4-state Potts model on the stuffed honeycomb lattice, with J₁, J₁′, J₂ and J₂′

The infinite stuffed honeycomb lattice consists of the integer points (x, y), of type A where x − y is divisible by 3 and B elsewhere, with metric R² = x² + xy + y². Each site has one of 4 colours s, and H = Σ J δ(sᵢ, sⱼ), counting each pair once, with couplings labelled by symmetry class.

class | R² | example | pairs per site
1 | 1 | (0,0) to (1,0), A–B | 2
1′ | 1 | (1,0) to (0,1), B–B | 1
2 | 3 | (2,0) to (0,1), B–B | 2
2′ | 3 | (0,0) to (1,1), A–A | 1

Bound the ground-state energy per site, E₀, for (J₁, J₁′, J₂, J₂′) = (−8, 7, 6, 5), (8, −5, 2, 1), (3, −1, 1, 1) and (4, 4, 1, −2).

With spatial averages P = ⟨δ(sᵢ, sⱼ)⟩, the energy per site is E = 2J₁P₁ + J₁′P₁′ + 2J₂P₂ + J₂′P₂′. An inequality that holds in every state of a small cluster can be averaged over all the cluster's symmetry images. That makes it a linear constraint on these moments in any configuration, periodic or not. Below, a, b, c, … are the values on a cluster's sites, in order, and brackets give the classes of their pairs. Each step adds a constraint that the last optimum violates, and minimizes E again. The steps were picked from a wider search, with the final certificate known.

For (−8, 7, 6, 5), E = −16P₁ + 7P₁′ + 12P₂ + 5P₂′. Term by term, E ≥ −16 at the moments (P₁, P₁′, P₂, P₂′) = (1, 0, 0, 0).
On the equilateral triangle a (0,0), b (1,0), c (0,1) [ab, ac in class 1; bc in 1′], weights −1, 1, 1 give ⟨Σ N²⟩ = 3 − 4P₁ + 2P₁′ ≥ 1, or L₁ = 1 − 2P₁ + P₁′ ≥ 0. Here N is the total weight of the sites of one colour, and 4 integers with a given sum have the least Σ N² when as equal as possible. It was −1 at the last optimum; now linear programming gives E ≥ −9 at (1, 1, 0, 0).
On the triangle a (0,0), b (1,0), c (1,1) [ab, bc in 1; ac in 2′], weights 1, −1, 1 give ⟨Σ N²⟩ = 3 − 4P₁ + 2P₂′ ≥ 1, or L₂ = 1 − 2P₁ + P₂′ ≥ 0. It was −1; now E ≥ −8 at (1/2, 0, 0, 0).
On the centred triangle a (1,−1), b (−1,0), c (0,0), d (0,1) [ac, bc, cd in 1; ab, ad, bd in 2], weights 1, 1, −1, 1 give ⟨Σ N²⟩ = 4 − 6P₁ + 6P₂ ≥ 1+1, or L₃ = 1 − 3P₁ + 3P₂ ≥ 0. It was −1/2; now E ≥ −6 at (1/2, 0, 1/6, 0).
On the centred triangle a (2,−1), b (0,0), c (1,0), d (1,1) [ac, bc, cd in 1; ab, ad, bd in 2′], weights 1, 1, −1, 1 give ⟨Σ N²⟩ = 4 − 6P₁ + 6P₂′ ≥ 1+1, or L₄ = 1 − 3P₁ + 3P₂′ ≥ 0. It was −1/2; now E ≥ −16/3 at (1/3, 0, 0, 0).
The certificate is E + 16/3 = 4L₃ + (4/3)L₄ + 7P₁′ + P₂′, in which no term is negative. From above, a search of periodic cells suggests colour 1 at (0,0), (0,1), (2,1); colour 2 at (2,0), (3,0), (0,2); colour 3 at (1,0), (1,1), (1,2); otherwise colour 4, with periods (2,2), (−2,4) (12-site 2×2 cell). Per cell 8 of 24, 0 of 12, 0 of 24 and 0 of 12 pairs are alike, which matches the optimum, so E₀ = −16/3.
Relative to the ordering energy (a uniformly random configuration’s energy minus this one’s), 2 + 16/3 = 22/3, the gap went 145%, 50%, 36%, 9.1%, 0, and dropping one constraint reopens it to 25% (L₃) or 9.1% (L₄). For general couplings the multipliers are 2J₂/3 on L₃, (−2J₁ − 2J₂)/3 on L₄, J₁′ on P₁′ and 2J₁ + 2J₂ + J₂′ on P₂′. Varying J₂′ alone, the proof holds for J₂′ ≥ 4.

For (8, −5, 2, 1), E = 16P₁ − 5P₁′ + 4P₂ + P₂′. With L₁ to L₄, E ≥ −5 at (0, 1, 0, 0).
On (1,0), (2,0), (0,1) [ab, ac in 1′; bc in 2], weights −1, 1, 1 give ⟨Σ N²⟩ = 3 − 4P₁′ + 2P₂ ≥ 1, or L₅ = 1 − 2P₁′ + P₂ ≥ 0. It was −1; now E ≥ −5/2 at (0, 1/2, 0, 0).
On the centred triangle a (1,−1), b (1,0), c (2,0), d (0,1) [ab, bc, bd in 1′; ac, ad, cd in 2], weights 1, −1, 1, 1 give ⟨Σ N²⟩ = 4 − 6P₁′ + 6P₂ ≥ 1+1, or L₆ = 1 − 3P₁′ + 3P₂ ≥ 0. It was −1/2; now E ≥ −2 at (0, 2/3, 1/3, 0).
The certificate is E + 2 = L₅ + L₆ + 16P₁ + P₂′. Take colour 1 where 7x − y ≡ 0, 2, 10, 11, 19, 21 mod 24; colour 2 for 1, 3, 6, 8, 16, 17; colour 3 for 4, 5, 13, 15, 18, 20; otherwise colour 4 (24-site cell). Per cell 0 of 48, 16 of 24, 16 of 48 and 0 of 24 pairs are alike, which matches the optimum, so E₀ = −2.
Relative to the ordering energy, 4 + 2 = 6, the gap went 50%, 8.3%, 0, and dropping one constraint reopens it to 5.6% (L₅) or 8.3% (L₆). As P₁′ = 2/3 − L₅ + (1/3)L₆, any configuration within ε of E₀ has 2/3 − ε ≤ P₁′ ≤ 2/3 + (1/3)ε.

For (3, −1, 1, 1), E = 6P₁ − P₁′ + 2P₂ + P₂′. With L₁ to L₆, E ≥ −1/3 at (0, 1/3, 0, 0).
The certificate is E + 1/3 = (1/3)L₆ + 6P₁ + P₂ + P₂′. Take colour 1 where 4x − y ≡ 0, 2, 10 mod 12; colour 2 for 1, 3, 5; colour 3 for 4, 6, 8; otherwise colour 4 (12-site cell). Per cell 0 of 24, 4 of 12, 0 of 24 and 0 of 12 pairs are alike, which matches the optimum, so E₀ = −1/3.
Relative to the ordering energy, 2 + 1/3 = 7/3, dropping one constraint reopens the gap to 7.1% (L₆). The simpler choice of colour 1 where x − y ≡ 0 mod 6; colour 2 for 3; colour 3 for 4, 5; otherwise colour 4 (6-site cell) has moments (0, 2/3, 1/3, 1/3), so the certificate's nonzero terms are P₂ = 1/3 and P₂′ = 1/3, and it lies 1/3 + 1/3 = 2/3 above the lower bound.

For (4, 4, 1, −2), E = 8P₁ + 4P₁′ + 2P₂ − 2P₂′. With L₁ to L₆, E ≥ −2 at (0, 0, 0, 1).
On a (1,−1), b (0,0), c (1,0), d (2,0), e (0,1), f (1,1) [ab, bc, be, cf, df, ef in 1; ac, cd, ce in 1′; ad, ae, de in 2; bf in 2′; af, bd in a further class 3, with R² = 4], weights 2, 2, 1, 1, 1, −1 give ⟨Σ N²⟩ = 12 + 10P₁ + 8P₁′ + 10P₂ − 4P₂′ ≥ 4+4+1+1, or L₇ = 1 + 5P₁ + 4P₁′ + 5P₂ − 2P₂′ ≥ 0. It was −1; now E ≥ −8/5 at (0, 0, 1/5, 1).
On (0,0), (2,0), (1,1) [bc in 1; ac in 2′; ab in 3], weights −1, 1, 1 give ⟨Σ N²⟩ = 3 + 2P₁ − 2P₂′ − 2P₃ ≥ 1, or 1 + P₁ − P₂′ − P₃ ≥ 0. On a (1,−1), b (0,0), c (1,0), d (2,0), e (0,1) [ab, bc, be in 1; ac, cd, ce in 1′; ad, ae, de in 2; bd in 3], unit weights give ⟨Σ N²⟩ = 5 + 6P₁ + 6P₁′ + 6P₂ + 2P₃ ≥ 4+1+1+1, or −1 + 3P₁ + 3P₁′ + 3P₂ + P₃ ≥ 0. Adding these two cancels P₃ and leaves L₈ = 4P₁ + 3P₁′ + 3P₂ − P₂′ ≥ 0. It was −2/5; now E ≥ −4/3 at (0, 0, 1/3, 1).
The certificate is E + 4/3 = (2/3)L₈ + (16/3)P₁ + 2P₁′ + (4/3)(1 − P₂′). Take colour 1 where x − y ≡ 1, 5 mod 9; colour 2 for 2, 7; colour 3 for 4, 8; otherwise colour 4 (9-site cell). Per cell 0 of 18, 0 of 9, 6 of 18 and 9 of 9 pairs are alike, which matches the optimum, so E₀ = −4/3.
Relative to the ordering energy, 3 + 4/3 = 13/3, the gap went 15%, 6.2%, 0, and dropping one constraint reopens it to 6.2% (L₈). The simpler choice of colour 1 where x − y ≡ 2 mod 3; colour 2 for 0; otherwise colour 3 (3-site cell) has moments (0, 0, 1, 1), so the certificate's nonzero term is L₈ = 2, and it lies (2/3)·2 = 4/3 above the lower bound.

The searches whose results were kept took 0.1 s, with candidate clusters and inequalities already listed.